Delsarte–Yudin and Cohn–Woo three-point bounds for 56 particles on the sphere S¹³ with the logarithmic repulsion −ln r

N = 56 classical particles lie on the unit sphere in ℝ¹⁴, and r is the chord between two. The energy E sums −ln r over all 1540 pairs, and E₀ is its minimum.

Bounds are rounded outwards (lower ones down, upper ones up). The percentages that pairs and triples leave or close come from the printed bounds, and shares of the slack are rounded so that they add up.

With t = x·y = 1 − r²/2, a pair has f(t) = −½ ln(2 − 2t). The zonal polynomials of S¹³ are P₁ = t, P₂ = (14t² − 1)/13, P₃ = (16t³ − 3t)/13, P₄ = (96t⁴ − 32t² + 1)/65, … By the addition theorem, each structure factor S_k = 1 + (1/28) Σ_pairs P_k(t) is a sum of squares. For h = Σ c_k P_k,
E = 1568 c₀ − 28 h(1) + Σ_pairs (f − h) + 28 Σ_(k≥1) c_k S_k,
so E₀ ≥ 1568 c₀ − 28 h(1) if h ≤ f and c₁, c₂, … ≥ 0.

Where should h touch f? The uniform moments are ⟨t^j⟩ = 0, 1/14, 0, 3/224, … If S₁ to S_m vanished, a particle's 55 partners would have Σ t^j = 56⟨t^j⟩ − 1 = −1, 3, −1, −1/4, … up to j = m. Rule m, the Gauss or Radau quadrature for these sums, puts w partners at each root t of a polynomial. As f's derivatives are nonnegative, its Hermite interpolant there is an h ≤ f. Each has c_k ≥ 0, and proves E₀ ≥ 28 Σ w f. The last column is the rule's own 1 + Σ w P_(m+1)(t), which no real configuration can make negative. All entries are calculated from the unrounded t and w.
m | polynomial | t (w) | f(t) | lower bound | S_(m+1)
1 | 55t + 1 | −0.018 (55) | −0.3556 | −547.6 | −3.2
2 | (t + 1)(27t − 1) | −1 (2.93), 1/27 (52.07) | −0.6931, −0.3277 | −534.63 | −2.4
3 | 41t² + 13t − 2 | −0.430 (13.3), 0.113 (41.7) | −0.5256, −0.2864 | −530.172 | 1.1
At m = 4 the rule needs w = −4.5 at t = −1. Rule 3 has S₅ = 1.5, S₆ = 0.93, S₇ = 0.83, S₈ = 1.0, S₉ = 1.0, and nothing negative up to k = 16, so by duality those degrees add nothing.

For an explicit h of degree 3, round the nodes to −0.4, −0.4, 0.1, 0.1 (doubled where h is tangent). Calculated unrounded and shown to 6 decimals, f's divided differences are
order 0: −0.51481, −0.51481, −0.293893, −0.293893
order 1: 0.357143, 0.441833, 0.555556
order 2: 0.16938, 0.227446
order 3: 0.116132
h = −0.51481 + 0.357143(t + 0.4) + 0.16938(t + 0.4)² + 0.116132(t + 0.4)²(t − 0.1)
= −0.34671 + 0.501937t + 0.250672t² + 0.116132t³
= −0.328805 + 0.523712 P₁ + 0.232767 P₂ + 0.094357 P₃.
Here f − h = (t + 0.4)²(t − 0.1)² f⁽⁴⁾(ξ)/24 ≥ 0, h(1) = 0.522031 and E₀ ≥ −530.19.

Could real particles follow rule 3? Call its shells A, B. The polynomials ℓ_a = Σ ℓ_ak P_k that are 1 on shell a and 0 on the others are 0.2084 − 1.8391 P₁, 0.7916 + 1.8391 P₁. Sums of their products would be uniform averages, so a pair in shell c, at t, would carry 56 Σ ℓ_ak ℓ_bk P_k(t)/n_k − ℓ_a(1)δ_bc − ℓ_b(1)δ_ac triangles with the other sides a and b, where n_k = 1, 14 counts harmonics. The table uses the unrounded t and ℓ.
ab on c | Gram determinant | count
AA on A | 0.285 | −0.129
AB on A | 0.659 | 12.432
BB on A | 0.778 | 29.265
AA on B | 0.659 | 3.966
AB on B | 0.778 | 9.337
BB on B | 0.964 | 31.36
The count is negative for AA on A. About one particle, each of its B partners would see others at azimuthal cosines −0.449 (×9.337), 0.102 (×31.36), so (from the unrounded values) their structure factors on S¹² would start 0, 0, 0.23, 1.13, 1.41, 0.9.

For three distinct particles x, y, z let u = x·y, v = x·z, p = y·z − uv and q = (1 − u²)(1 − v²). The zonal polynomials of the azimuths about x become Q₀ = 1, Q₁ = p, Q₂ = (13p² − q)/12, Q₃ = (5p³ − pq)/4, Q₄ = (85p⁴ − 30p²q + q²)/56, Q₅ = (323p⁵ − 170p³q + 15pq²)/168, … Averaged over triples, M_k[i, j] = 54⟨u^i v^j Q_k⟩ + ⟨u^(i+j) (1 − u²)^k⟩ is positive semidefinite, by the same addition theorem, and the Gram determinant requires q ≥ p². A semidefinite program adds this up to total degree D, and interval arithmetic verifies its bound.
D | moments | nearest shells t (w) with w > 0.06, uncertified | lower bound | seconds
6 | 22 | −0.43 (13.3), −0.04 (0.3), 0.11 (41.5) | −530.168 | 0.2
8 | 40 | −0.44 (11.5), −0.31 (2), 0.11 (41.4), 0.35 (0.1) | −530.142 | 0.5
10 | 66 | −0.54 (0.6), −0.43 (12.2), 0.02 (5.9), 0.12 (36.3) | −530.133 | 1.1
12 | 101 | −0.67 (0.1), −0.44 (12.6), −0.1 (1.5), 0.1 (31.1), 0.15 (9.7) | −530.129 | 4.1
14 | 146 | −0.51 (1.8), −0.42 (11.2), 0.02 (5.7), 0.12 (36.3) | −530.127 | 9.5
16 | 203 | −0.54 (1.4), −0.42 (11.6), −0.11 (0.8), 0.09 (18.7), 0.13 (22.5) | −530.124 | 28

The best of 1000 numerical descents has, numerically, 7 kinds of site, with t from −0.664 to 0.246. Its verified energy gives −530.124 ≤ E₀ ≤ −529.938. Random positions average −502.97, so the correlation energy (the amount that the upper bound saves) is 26.97. Pairs alone leave 0.87% of the correlation energy. Triples close 1.7% of that at D = 6, 12.8% at D = 8, 16.7% at D = 10, 18.4% at D = 12, 19.2% at D = 14 and 20.5% at D = 16, leaving 0.69%.

At D = 8 the gain over pairs (uncertified) falls to 57% without M₀, 20% without M₁ and 43% without M₂. It stays above 95% without any one of q ≥ p², M₃ and M₄. At D = 16, S₁ to S₅ are 0, 0.00028, 0.00066, 1.1, 1.5 in the relaxed optimum (where 0 means under 10⁻⁴) and 0, 0.0013, 0.012, 1.2, 1.4 in the trial. On the trial, the certificate's slack comes from penalized triangles (66%), M₃ (21%), M₂ (9%) and smaller terms (4%). No pair's slack can exceed the gap, so interval bounds on it show that a ground state has every r ≥ 0.18.